Critical couplings of the well r²/(1 + r)⁶, from Birman–Schwinger traces

In the continuum in three dimensions, H = −∇² − g v(r) (ħ = 1, mass ½), with v(r) = r²/(1 + r)⁶. Bound states with ℓ = 0 appear at couplings g₁ < g₂ < …. Bound the first two from the sums Tₙ = Σⱼ gⱼ⁻ⁿ, then repeat for v multiplied by 1/(1 + r)² and for v multiplied by r/(1 + r).

Bounds are rounded outwards (lower ones down, upper ones up). Percentages come from the printed numbers.

At zero energy the reduced radial function obeys f″ = −g v f. Starting from f(∞) = 1, it is regular when the Jost function D(g), its value at r = 0, vanishes. With y = 1 + r and f = Σ(−g)ⁿfₙ, f₀ = 1, the step from v fₙ to fₙ₊₁ turns y^(−p) into y^(2−p)/((p − 1)(p − 2)). With D = Σ(−g)ⁿdₙ:

v f₀ = 1/y⁴ − 2/y⁵ + 1/y⁶
f₁ = 1/(6y²) − 1/(6y³) + 1/(20y⁴)
d₁ = 1/6 − 1/6 + 1/20 = 1/20 = 0.05
v f₁ = 1/(6y⁶) − 1/(2y⁷) + 11/(20y⁸) − 4/(15y⁹) + 1/(20y¹⁰)
f₂ = 1/(120y⁴) − 1/(60y⁵) + 11/(840y⁶) − 1/(210y⁷) + 1/(1440y⁸)
d₂ = 1/120 − 1/60 + 11/840 − 1/210 + 1/1440 = 1/1440 ≈ 0.0006944444
v f₂ = 1/(120y⁸) − 1/(30y⁹) + 23/(420y¹⁰) − 1/(21y¹¹) + 47/(2016y¹²) − 31/(5040y¹³) + 1/(1440y¹⁴)
f₃ = 1/(5040y⁶) − 1/(1680y⁷) + 23/(30240y⁸) − 1/(1890y⁹) + 47/(221760y¹⁰) − 31/(665280y¹¹) + 1/(224640y¹²)
d₃ = 1/5040 − 1/1680 + 23/30240 − 1/1890 + 47/221760 − 31/665280 + 1/224640 = 1/224640 ≈ 4.451567×10⁻⁶
v f₃ = 1/(5040y¹⁰) − 1/(1008y¹¹) + 13/(6048y¹²) − 1/(378y¹³) + 193/(95040y¹⁴) − 19/(19008y¹⁵) + 17/(54912y¹⁶) − 1/(18018y¹⁷) + 1/(224640y¹⁸)
f₄ = 1/(362880y⁸) − 1/(90720y⁹) + 13/(665280y¹⁰) − 1/(49896y¹¹) + 193/(14826240y¹²) − 19/(3459456y¹³) + 17/(11531520y¹⁴) − 1/(4324320y¹⁵) + 1/(61102080y¹⁶)
d₄ = 1/61102080 ≈ 1.636605×10⁻⁸
d₅ = 1/25662873600, d₆ = 1/15397724160000

Decimals are shown rounded, and later steps use unrounded values. D is the determinant Π(1 − g/gⱼ) of a positive kernel, so T₁ = d₁, T₂ = d₁T₁ − 2d₂, and so on by Newton's identities:

T₂ = 1/400 − 1/720 = 1/900 ≈ 0.001111111
T₃ = 1/18000 − 1/28800 + 1/74880 = 1/29250 ≈ 0.00003418803
T₄ = 1/585000 − 1/1296000 + 1/4492800 − 1/15275520 = 49/44752500 ≈ 1.094911×10⁻⁶
T₅ ≈ 3.532657×10⁻⁸, T₆ ≈ 1.141538×10⁻⁹

Positivity means Tₙ^(−1/n) < g₁ < Tₙ₋₁/Tₙ. By Bonferroni's inequalities, the first zero of D cut off at order n is a lower bound for odd n and an upper one for even n. A validated node count gives 30.933346 < g₁ < 30.933347, and brackets give each printed bound's relative error, from the middle of that interval.

n | Tₙ^(−1/n) | Tₙ₋₁/Tₙ | zero at order n
1 | 20.0 (35%) | none | 20.0 (35%)
2 | 30.00 (3.0%) | 45.0 (45%) | none
3 | 30.81 (0.40%) | 32.5 (5.1%) | 30.23 (2.3%)
4 | 30.914 (0.063%) | 31.23 (0.96%) | 30.993 (0.19%)
5 | 30.9299 (0.011%) | 30.994 (0.20%) | 30.9303 (0.0098%)
6 | 30.93273 (0.0020%) | 30.947 (0.044%) | 30.93347 (0.00040%)

Four traces also define a 2×2 Ritz problem, (T₁ − gT₂)(T₃ − gT₄) = (T₂ − gT₃)², or g² − 351g + 9945 = 0. Its roots G₁ ≈ 31.087 and G₂ ≈ 319.91 give g₁ ≤ 31.09, 1.9 times closer than T₃/T₄, and g₂ ≤ 320. Taking G₂⁻⁴ ≈ 9.55×10⁻¹¹ out of T₄ raises that trace's bound from 30.91400 to g₁ ≥ 30.91468, which removes 3.5% of its error. Taking G₁⁻² ≈ 0.0010348 out of T₂ gives g₂ ≥ 114, which is 18% below the node count's g₂ ≈ 139.53.

For v multiplied by 1/(1 + r)²:
v f₀ = 1/y⁶ − 2/y⁷ + 1/y⁸
f₁ = 1/(20y⁴) − 1/(15y⁵) + 1/(42y⁶)
d₁ = 1/20 − 1/15 + 1/42 = 1/140 ≈ 0.007142857
v f₁ = 1/(20y¹⁰) − 1/(6y¹¹) + 29/(140y¹²) − 4/(35y¹³) + 1/(42y¹⁴)
f₂ = 1/(1440y⁸) − 1/(540y⁹) + 29/(15400y¹⁰) − 1/(1155y¹¹) + 1/(6552y¹²)
d₂ = 1/1440 − 1/540 + 29/15400 − 1/1155 + 1/6552 = 271/21621600 ≈ 0.00001253376
d₃ = 9511/977728752000, d₄ ≈ 4.237877×10⁻¹²
T₂ = 1/19600 − 271/10810800 = 491/18918900 ≈ 0.00002595288
T₃ = 491/2648646000 − 271/3027024000 + 9511/325909584000 = 4457/35646360750 ≈ 1.250338×10⁻⁷
T₄ ≈ 8.930986×10⁻¹⁰ − 3.252873×10⁻¹⁰ + 6.948319×10⁻¹¹ − 1.695151×10⁻¹¹ ≈ 6.203430×10⁻¹⁰
Then g² − 2543.840g + 470889.6 = 0, so 200.376 ≤ g₁ ≤ 201.00 and, from T₂, 913 ≤ g₂ ≤ 2343.

For v multiplied by r/(1 + r):
v f₀ = 1/y⁴ − 3/y⁵ + 3/y⁶ − 1/y⁷
f₁ = 1/(6y²) − 1/(4y³) + 3/(20y⁴) − 1/(30y⁵)
d₁ = 1/6 − 1/4 + 3/20 − 1/30 = 1/30 ≈ 0.03333333
v f₁ = 1/(6y⁶) − 3/(4y⁷) + 7/(5y⁸) − 7/(5y⁹) + 4/(5y¹⁰) − 1/(4y¹¹) + 1/(30y¹²)
f₂ = 1/(120y⁴) − 1/(40y⁵) + 1/(30y⁶) − 1/(40y⁷) + 1/(90y⁸) − 1/(360y⁹) + 1/(3300y¹⁰)
d₂ = 1/120 − 1/40 + 1/30 − 1/40 + 1/90 − 1/360 + 1/3300 = 1/3300 ≈ 0.0003030303
v f₂ = 1/(120y⁸) − 1/(20y⁹) + 2/(15y¹⁰) − 5/(24y¹¹) + 19/(90y¹²) − 13/(90y¹³) + 221/(3300y¹⁴) − 403/(19800y¹⁵) + 73/(19800y¹⁶) − 1/(3300y¹⁷)
f₃ = 1/(5040y⁶) − 1/(1120y⁷) + 1/(540y⁸) − 1/(432y⁹) + 19/(9900y¹⁰) − 13/(11880y¹¹) + 17/(39600y¹²) − 31/(277200y¹³) + 73/(4158000y¹⁴) − 1/(792000y¹⁵)
d₃ = 1/792000 ≈ 1.262626×10⁻⁶
d₄ = 1/332640000
T₂ = 1/900 − 1/1650 = 1/1980 ≈ 0.0005050505
T₃ = 1/59400 − 1/99000 + 1/264000 = 1/95040 ≈ 0.00001052189
T₄ = 1/2851200 − 1/6534000 + 1/23760000 − 1/83160000 = 1/4390848 ≈ 2.277464×10⁻⁷
Then g² − 528g + 22176 = 0, so 45.776 ≤ g₁ ≤ 46.01 and, from T₂, 175 ≤ g₂ ≤ 482.

In these two cases node counts give g₁ ≈ 200.434 and 45.802, and g₂ ≈ 1085.6 and 212.41, so g₂/g₁ goes from 4.51 to 5.42 and 4.64. Bargmann's 1/T₁ now falls short of g₁ by 30% and 35%, and T₂^(−1/2) by 2.1% and 2.8%.